A Delsarte–Yudin test of the axes through the tensor product of simplices with 3, 4 and 4 vertices as a ground state of 1/r⁶ on ℝP¹⁷

N = 48 undirected axes in ℝ¹⁸ act as classical particles. Two at an angle θ have the distance r = sin θ. The energy E sums 1/r⁶ over all 1128 pairs, and E₀ is its minimum. The candidate is the axes through the tensor products of unit vectors to the vertices of regular simplices of 3, 4 and 4 points.

Bounds are rounded outwards (lower ones down, upper ones up). Unlike other decimals, differences from a bound (also as percentages) use its printed value.

Inner products multiply. Changing a factor contributes −1/2, −1/3 and −1/3 respectively, in 2, 3 and 3 ways. For axes these inner products are squared.

With t = cos²θ, a pair has f(t) = 1/(1 − t)³. The zonal polynomials of ℝP¹⁷ are P₁ = (18t − 1)/17, P₂ = (440t² − 120t + 3)/323, P₃ = (4576t³ − 2640t² + 330t − 5)/2261, … Decimals are calculated from unrounded values, and then rounded.
t | partners n | f | P₁ | P₂ | P₃
1/324 | 18 | 1.00932 | −1/18 | 107/13122 | −6592/3720087
1/81 | 9 | 531441/512000 | −7/153 | 10403/2119203 | −0.00058368
1/36 | 12 | 46656/42875 | −1/34 | 1/52326 | 232/235467
1/9 | 6 | 729/512 | 1/17 | −397/26163 | 3901/1648269
1/4 | 2 | 64/27 | 7/34 | 1/646 | −16/2261
So E/N = ½ Σ n f = 26.9257. The candidate's structure factors S_k = 1 + Σ n P_k are S₁ = 0, S₂ = 28864/26163, S₃ = 0.97472, so it's a 1-design. Any configuration's S_k are sums of squares, and for h = Σ c_k P_k,
2E/N = 48c₀ − h(1) + Σ n (f − h) + Σ_(k≥1) c_k S_k.
A bound needs h ≤ f and c₁, c₂, … ≥ 0.

With S₁ = 0 the 47 partners have the mean t = 5/141, so Jensen's inequality suggests a tangent nearby. At t = 1/28, f = 21952/19683 and f′ = 614656/177147, so the tangent is h = 1.18412 + 3.27699 P₁. The slack f − h = (784/177147)(t − 1/28)²(1531 − 2072t + 784t²)/(1 − t)³ is nonnegative on [0, 1). Hence E₀/N ≥ (48c₀ − h(1))/2 ≈ (48 × 1.18412 − 87808/19683)/2, and
26.188 ≤ E₀/N ≤ 26.926.

These bounds differ by 0.738, which is 29% of the 2.52 saved over random positions. Of the slack, 8.8% comes from t = 1/324, 2.3% from t = 1/81, 0.4% from t = 1/36, 19.1% from t = 1/9 and 69.4% from t = 1/4. The candidate is not a ground state: numerical descent reaches a verified E/N ≤ 26.215, which is below the candidate's E/N by 0.711, or 96% of the gap. So 26.188 ≤ E₀/N ≤ 26.215.